The lowest band of a two-dimensional electron in a reversing magnetic field

H = −∂²/∂x² + (−i∂/∂y − A(x))² acts in the continuum plane. The field B = A′ is 1 for x < 0, −0.5 for 0 < x < 0.5, −1 for 0.5 < x < 1.5 and 1 for x > 1.5, and A(0) = 0. Enclose E, the bottom of the spectrum.

Bounds are rounded outwards (lower ones down, upper ones up), and the least values of G and the parabolas' minima are rounded down. Gaps come from the printed numbers.

Here A = x, −½x, −x + 0.25 and x − 2.75 in turn. For ψ = e^(iky)f(x), the potential for f is (A − k)², with lowest level E(k). The commutator of the two velocities gives H ≥ B ≥ −1. Keeping some kinetic energy, H ≥ −0.8775∂²/∂x² + 0.35B, a potential with steps 0.35, −0.175, −0.35 and 0.35 whose spectrum starts above 0.174.

From above, take f = 8 + 2x − x² on −2 < x < 4, and 0 elsewhere.
x | ∫f² | ∫f′² | ∫Af² | ∫A²f²
−2 to 0 | 272/5 | 104/3 | −464/15 | 2816/105
0 to 0.5 | 5671/160 | 7/6 | −5839/1280 | 13809/17920
0.5 to 1.5 | 6361/80 | 1/3 | −19083/320 | 459227/8960
1.5 to 4 | 2875/32 | 215/6 | −4375/96 | 513125/10752
The best k is ⟨A⟩ ≈ −0.54283, with energy 0.2778 + 0.4883 − 0.2947, so E ≤ 0.472.

At k = −0.6, for any continuous F, expanding ∫(f′ + Ff)² ≥ 0 bounds E(k) by the least of G = F′ − F² + (A + 0.6)².
x | F | G | least
below −1 | 0.08 + 0.8x | 1.1536 + 1.072x + 0.36x² | 0.355
−1 to −0.75 | −0.04 + 0.68x | 1.0384 + 1.2544x + 0.5376x² | 0.321
−0.75 to −0.5 | −0.1 + 0.6x | 0.95 + 1.32x + 0.64x² | 0.320
−0.5 to −0.25 | −0.16 + 0.48x | 0.8144 + 1.3536x + 0.7696x² | 0.330
−0.25 to 0 | −0.21 + 0.28x | 0.5959 + 1.3176x + 0.9216x² | 0.324
0 to 0.25 | −0.21 + 0.16x | 0.4759 − 0.5328x + 0.2244x² | 0.356
0.25 to 0.5 | −0.23 + 0.24x | 0.5471 − 0.4896x + 0.1924x² | 0.350
0.5 to 0.75 | −0.27 + 0.32x | 0.9696 − 1.5272x + 0.8976x² | 0.329
0.75 to 1 | −0.3 + 0.36x | 0.9925 − 1.484x + 0.8704x² | 0.359
1 to 1.25 | −0.26 + 0.32x | 0.9749 − 1.5336x + 0.8976x² | 0.338
1.25 to 1.5 | −0.11 + 0.2x | 0.9104 − 1.656x + 0.96x² | 0.340
1.5 to 1.75 | −0.17 + 0.24x | 4.8336 − 4.2184x + 0.9424x² | 0.337
1.75 to 2 | −0.52 + 0.44x | 4.7921 − 3.8424x + 0.8064x² | 0.332
2 to 2.25 | −0.76 + 0.56x | 4.6049 − 3.4488x + 0.6864x² | 0.320
2.25 to 2.5 | −0.94 + 0.64x | 4.3789 − 3.0968x + 0.5904x² | 0.326
2.5 to 2.75 | −1.04 + 0.68x | 4.2209 − 2.8856x + 0.5376x² | 0.348
2.75 to 3 | −1.04 + 0.68x | 4.2209 − 2.8856x + 0.5376x² | 0.351
above 3 | −1.7 + 0.9x | 2.6325 − 1.24x + 0.19x² | 0.609
So E(−0.6) ≥ 0.320, against an uncertified estimate of 0.407.

Outside −3.75 ≤ k ≤ 2.5, |A − k| ≥ 2.5 for 0 ≤ x ≤ 1.5. Any zero of A − k then has 2.5 magnetic lengths of uniform field on each side. Cut out with Neumann ends, that oscillator starts above 0.98|B|, and the potential is higher everywhere else, so E(k) ≥ 0.98. In between, E(k) − k² is a minimum of functions linear in k, so it's concave and lies above its chords. Fine step potentials bound E(k) at each node:
k | E(k) ≥ | parabola below E back to the last node (rounded) | its minimum
−3.75 | 0.999 | – | –
−2.3 | 0.998 | k² + 6.0493k + 9.6214 | 0.472 at −3.02
−1.5 | 0.903 | k² + 3.6813k + 4.1749 | 0.786 at −1.84
−1 | 0.542 | k² + 1.7780k + 1.3200 | 0.542 at −1
−0.6 | 0.407 | k² + 1.2625k + 0.8045 | 0.406 at −0.63
−0.54 | 0.407 | k² + 1.1400k + 0.7310 | 0.406 at −0.570
−0.3 | 0.465 | k² + 1.0817k + 0.6995 | 0.407 at −0.54
0.7 | 0.986 | k² + 0.1210k + 0.4113 | 0.407 at −0.06
1.6 | 0.999 | k² − 2.2856k + 2.0959 | 0.789 at 1.14
2.5 | 0.999 | k² − 4.1000k + 4.9990 | 0.796 at 2.05
The weakest stretch, −1 to −0.6, gives E ≥ 0.406.

Finite elements at k = −0.577 give E ≤ 0.406866. Adding nodes where the bound is weakest, with each E(k) bounded to five places:
nodes | weakest k | lower | gap/max abs(B) | seconds
2 | −0.63 | −8.8 | 9.2 | 0.9
4 | −2.29 | −1.2 | 1.6 | 2
7 | −1.47 | 0.317 | 0.090 | 3
11 | −0.58 | 0.40662 | 2.5e-4 | 4
12 | −0.57 | 0.406781 | 8.5e-5 | 5
With 12 nodes, the parabolas stay above the unrounded upper bound outside [−0.6, −0.54], so any minimizing k lies there.

At k = −0.577, ⟨x⟩ ≈ 0.78, ⟨(A − k)²⟩ ≈ 0.198 and E″ ≈ 1.6, and the regions hold 0.25766, 0.15026, 0.31651 and 0.27557 of the state (uncertified). The band dips at least 0.593 below the bulk Landau level 1.